Local-energy lower bounds in the S sector of charges −1, −1, +2 with masses 4, 1, ∞

Particles 1, 2 and 3 have charges −1, −1, +2 and masses 4, 1, ∞, and move in continuous space. With ħ = 1,
H = p₁²/8 + p₂²/2 − 2/r₁ − 2/r₂ + 1/r₁₂,
where r₁ and r₂ are measured from particle 3.
The S sector has L = 0 and even parity. Its continuum starts at E∞ = −8, the 1s energy of the pair (1, 3). Bound the bottom E₁ of its spectrum from below without knowing any higher level, with gaps relative to the binding energy B = E∞ − E₁.

Bounds and the final range are rounded outwards (lower ends down, upper ends up). Gaps come from the printed numbers.

Barta's inequality. Take φ = exp(−S), which needn't be normalizable. Writing ψ = φf gives ⟨H⟩ = ∫ |φ|² Σᵢ|∇ᵢf|²/(2mᵢ) + ⟨Hφ/φ⟩, so E₁ is at least the infimum of the local energy Hφ/φ = V + Σᵢ(ΔᵢS − |∇ᵢS|²)/(2mᵢ). The poles of the potential V cancel if S's slope in each distance is exactly that pair's reduced mass times its attraction, here 4 × 2, 1 × 2 and −0.8 × 1. That gives S₀ = 8r₁ + 2r₂ − 0.8r₁₂ and, with θᵢ the angle at particle i,
Hφ/φ = −10.4 + 1.6 cos θ₁ + 1.6 cos θ₂.
This is least on a straight line, since a stationary triangle would need all three cosines' coefficients to share a strict sign. With particle 1, 2 or 3 in the middle it is −10.4, −10.4 or −7.2, so E₁ ≥ −10.4. Dropping the repulsion gives −10, which is better. From above, 140 Hylleraas terms give E₁ ≤ −8.53547, which sets the scale B ≈ 0.5355.

Cubic corrections. Take S = S₀ + P/(ℓ² + r₁² + r₂²) with ℓ = 0.4, where the cubic P leaves those slopes unchanged wherever two particles meet. Hφ/φ is concave in P, so the best P solves a convex problem. Its terms were dropped one at a time, always the one least missed on a sample of triangles. The table admits them in the reverse order, and gives the best bound so far:
term added | E₁ ≥ | gap/B
r₂² | −10.4 | 3.5
r₂(r₁² − r₁₂²) | −10.4 | 3.5
r₁³ | −9.85 | 2.5
r₂³ | −9.372 | 1.6
[r₁r₂(r₁ + r₂ − r₁₂) + r₁₂(r₁² + r₂²)/2] | −9.202 | 1.2
r₁(r₂² − r₁₂²) | −9.185 | 1.2
r₁₂³ | −8.943 | 0.76
r₁² | −8.83 | 0.55
r₁₂(r₁² − r₂²) | −8.823 | 0.54
r₁₂² | −8.823 | 0.54
With all the terms, ℓ = 0.2 gives −8.885, ℓ = 0.8 gives −8.85 and ℓ = 2 gives −9.031.

Certificates. Clearing denominators turns Hφ/φ − E into a polynomial of degree 11, and its Bernstein coefficients are checked to be nonnegative on boxes of size and shape that cover all triangles, however large. With P's coefficients rounded, which can cost a little,
P = 0.34r₂² − 0.68r₁³ − 0.5r₂(r₁² − r₁₂²) proves E₁ ≥ −9.86;
P = 0.19r₂² − 0.66r₁³ − 0.46r₂³ − 0.46r₂(r₁² − r₁₂²) + 0.14[r₁r₂(r₁ + r₂ − r₁₂) + r₁₂(r₁² + r₂²)/2] proves E₁ ≥ −9.221;
P = 0.28r₁² + 0.17r₂² − 1.3r₁³ − 0.72r₂³ − 0.27r₁₂³ − 0.36r₁(r₂² − r₁₂²) − 0.69r₂(r₁² − r₁₂²) + 0.57[r₁r₂(r₁ + r₂ − r₁₂) + r₁₂(r₁² + r₂²)/2] proves E₁ ≥ −8.834. On a few triangles, the local energy of S₀ compares as follows with that for the last P, whose three parts use the unrounded slopes:
r₁, r₂, r₁₂ | Hφ/φ for S₀ | S's three slopes | V | terms linear in S | quadratic term | Hφ/φ
0.1, 0.2, 0.1 | −10.40 | 8.07, 1.96, −0.659 | −20.00 | 21.74 | −10.36 | −8.62
0.1, 0.2, 0.2 | −8.60 | 8.07, 2.06, −0.609 | −25.00 | 26.48 | −9.09 | −7.61
0.1, 0.5, 0.4 | −10.40 | 8.03, 1.53, −0.274 | −21.50 | 22.18 | −9.42 | −8.74
0.2, 0.1, 0.1 | −10.40 | 7.79, 2.07, −0.691 | −20.00 | 21.45 | −10.11 | −8.66
0.3, 0.4, 0.5 | −8.16 | 7.57, 1.88, −0.350 | −9.667 | 9.250 | −8.086 | −8.503
0.4, 0.5, 0.1 | −10.40 | 7.47, 1.70, −0.638 | 1.00 | 0.11 | −8.79 | −7.68
0.5, 0.2, 0.4 | −9.42 | 6.94, 2.18, −0.466 | −11.500 | 12.537 | −8.102 | −7.065
0.6, 0.8, 1 | −8.16 | 7.20, 1.73, −0.164 | −4.833 | 4.300 | −7.605 | −8.138

What holds the cubic bound down at ℓ = 0.4. The dual optimum (uncertified) is a distribution over the triangles where Hφ/φ is least. Each row merges nearby triangles and shows the heaviest:
weight | r₁, r₂, r₁₂
54% | 0.237, 0.625, 0.759
22% | infinitely large, as 1.00 : 0.82 : 0.18 (flat)
16% | 0.013, 0.491, 0.478 (flat)
4% | 0.225, 0.045, 0.180 (flat)
4% | infinitely large, as 0.04 : 0.96 : 1.00 (flat)
< 1% | all others

Higher degrees. Take S = S₀ + P/(ℓ² + r₁² + r₂²)ⁿ, with P of degree 2n + 1 and ℓ from a coarse scan:
n | coefficients | ℓ | E₁ ≥ | gap/B | seconds
1 | 10 | 0.4 | −8.823 | 0.54 | 0.7
2 | 40 | 0.4 | −8.5651 | 0.055 | 7
3 | 98 | 0.4 | −8.54123 | 0.011 | 40
So −8.54123 ≤ E₁ ≤ −8.53547. The binding energy lies between 0.53547 and 0.54123.